Diamagnetism and the Landau bound combined

(a) A particle in the plane has H = Π² + V, where Π = p − A and ħ = 2m = 1. The field curl A is B = 3r + 1, and V = 4r⁴ − 3r². Enclose its lowest energy E₀ over all angular momenta.
(b) As in (a), with B = 3r + 2.
(c) As in (a), with B = 3r + 8.

Bounds are rounded outwards (lower ones down, upper ones up). Gaps and percentages come from the rounded numbers as printed.

(a) As [Π₁, Π₂] = iB, Π² − B is a square. By the diamagnetic inequality also Π² ≥ div W − W² for any radial field W, with div W = W′ + W/r. Mixing them in shares θ and 1 − θ gives H ≥ U = V + θB + (1 − θ)(div W − W²).

θ = 1 has U = 4r⁴ − 3r² + 3r + 1, and
  U − 1 = 4r⁴ − 3r² + 3r = r(r − 2/3)²(4r + 16/3) + 7r²/3 + 17r/27 ≥ 0
so E₀ ≥ 1.

θ = 0 with W = 7r²/4 + 3/8 has
  U = 4r⁴ − 3r² + (−49r⁴/16 − 21r²/16 + 21r/4 − 9/64 + 3/(8r)) = 15r⁴/16 − 69r²/16 + 21r/4 − 9/64 + 3/(8r)
  r(U − 135/64) = 15r⁵/16 − 69r³/16 + 21r²/4 − 9r/4 + 3/8 = (r − 1)²[(3/2)(r − 1/2)² + 15r³/16 + 3r²/8] ≥ 0
so E₀ ≥ 135/64 > 2.10.

θ = 1/2 with W = 19r²/8 + 1/2 has
  U = 4r⁴ − 3r² + (1/2)(3r + 1) + (1/2)(−361r⁴/64 − 19r²/8 + 57r/8 − 1/4 + 1/(2r)) = 151r⁴/128 − 67r²/16 + 81r/16 + 3/8 + 1/(4r)
  r(U − 23/10) = 151r⁵/128 − 67r³/16 + 81r²/16 − 77r/40 + 1/4 = (r − 1/3)²[(151/128)r(r − 1)² + (151/48)(r − 4/5)² + 11r/384 + 71/300] + 59r³/1920 + 1513r²/8640 ≥ 0
so E₀ ≥ 23/10 = 2.3.

Upper bound. Take A azimuthal, of size r² + r/2. Radial states see the potential 5r⁴ + r³ − 11r²/4. The state ψ = e^(−a²r²/2) has ⟨rⁿ⁺²⟩/⟨rⁿ⟩ = (n + 2)/(2a²) and ⟨r⟩ = √π/(2a), and kinetic energy a². So ⟨H⟩ = a² + 10/a⁴ + 3√π/(4a³) − 11/(4a²), which has a minimum near a = 1.59, and a = 5/3 gives E₀ ≤ 25/9 + 162/125 + 81√π/500 − 99/100 < 3.38.

So 2.30 ≤ E₀ ≤ 3.38, a gap of 33% of ⟨Π²⟩ (3.24). Numerically (uncertified) E₀ ≈ 3.237. On the same scale the lower bounds 1.00, 2.10 and 2.30 miss it by 69%, 35% and 29%, and the upper by 4.4%.

(b) θ = 1 has U = 4r⁴ − 3r² + 3r + 2, and
  U − 2 = 4r⁴ − 3r² + 3r = r(r − 2/3)²(4r + 16/3) + 7r²/3 + 17r/27 ≥ 0
so E₀ ≥ 2.

θ = 0 with W = 5r²/3 + 1/3 has
  U = 4r⁴ − 3r² + (−25r⁴/9 − 10r²/9 + 5r − 1/9 + 1/(3r)) = 11r⁴/9 − 37r²/9 + 5r − 1/9 + 1/(3r)
  r(U − 2) = 11r⁵/9 − 37r³/9 + 5r² − 19r/9 + 1/3 = (r − 1/2)²[(r − 2/3)²(11r/9 + 77/27) + 7r/108 + 16/243] + r²/6 + r/48 ≥ 0
so E₀ ≥ 2.

θ = 3/4 with W = 10r²/3 + 2/3 has
  U = 4r⁴ − 3r² + (3/4)(3r + 2) + (1/4)(−100r⁴/9 − 40r²/9 + 10r − 4/9 + 2/(3r)) = 11r⁴/9 − 37r²/9 + 19r/4 + 25/18 + 1/(6r)
  r(U − 119/40) = 11r⁵/9 − 37r³/9 + 19r²/4 − 571r/360 + 1/6 = (r − 1)²[(r − 1/4)²(11r/9 + 8/3) + r²/45 + r/240] + 11r⁴/30 + 3r³/40 ≥ 0
so E₀ ≥ 119/40 > 2.97.

Upper bound. Take A azimuthal, of size r² + r. Radial states see the potential 5r⁴ + 2r³ − 2r². The state ψ = e^(−a²r²/2) has ⟨rⁿ⁺²⟩/⟨rⁿ⟩ = (n + 2)/(2a²) and ⟨r⟩ = √π/(2a), and kinetic energy a². So ⟨H⟩ = a² + 10/a⁴ + 3√π/(2a³) − 2/a², which has a minimum near a = 1.66, and a = 5/3 gives E₀ ≤ 25/9 + 162/125 + 81√π/250 − 18/25 < 3.93.

So 2.97 ≤ E₀ ≤ 3.93, a gap of 24% of ⟨Π²⟩ (3.95). Numerically (uncertified) E₀ ≈ 3.851. On the same scale the lower bounds 2.00, 2.00 and 2.97 miss it by 47%, 47% and 22%, and the upper by 2.0%.

(c) θ = 1 has U = 4r⁴ − 3r² + 3r + 8, and
  U − 8 = 4r⁴ − 3r² + 3r = r(r − 2/3)²(4r + 16/3) + 7r²/3 + 17r/27 ≥ 0
so E₀ ≥ 8.

θ = 0 with W = 3r²/2 + 1/2 has
  U = 4r⁴ − 3r² + (−9r⁴/4 − 3r²/2 + 9r/2 − 1/4 + 1/(2r)) = 7r⁴/4 − 9r²/2 + 9r/2 − 1/4 + 1/(2r)
  r(U − 3/2) = 7r⁵/4 − 9r³/2 + 9r²/2 − 7r/4 + 1/2 = (49/32)(r − 4/7)² + r²(r − 1)²(7r/4 + 5/2) + r²(r − 5/8)² + 5r²/64 ≥ 0
so E₀ ≥ 3/2 = 1.5.

θ = 9/10 with W = 11r/3 + 1/3 has
  U = 4r⁴ − 3r² + (9/10)(3r + 8) + (1/10)(−121r²/9 − 22r/9 + 65/9 + 1/(3r)) = 4r⁴ − 391r²/90 + 221r/90 + 713/90 + 1/(30r)
  r(U − 67/8) = 4r⁵ − 391r³/90 + 221r²/90 − 163r/360 + 1/30 = (r − 1/2)²[(r − 1/6)²(4r + 1559/450) + (841/450)(r − 7/87)²] + (1/360)(r − 3/2)² ≥ 0
so E₀ ≥ 67/8 = 8.375.

Upper bound. Take A azimuthal, of size r² + 4r. Radial states see the potential 5r⁴ + 8r³ + 13r². The state ψ = e^(−a²r²/2) has ⟨rⁿ⁺²⟩/⟨rⁿ⟩ = (n + 2)/(2a²) and ⟨r⟩ = √π/(2a), and kinetic energy a². So ⟨H⟩ = a² + 10/a⁴ + 6√π/a³ + 13/a², which has a minimum near a = 2.22, and a = 9/4 gives E₀ ≤ 81/16 + 2560/6561 + 128√π/243 + 208/81 < 8.955.

So 8.375 ≤ E₀ ≤ 8.955, a gap of 6.3% of ⟨Π²⟩ (9.23). Numerically (uncertified) E₀ ≈ 8.9363. On the same scale the lower bounds 8.000, 1.500 and 8.375 miss it by 10%, 81% and 6.1%, and the upper by 0.20%.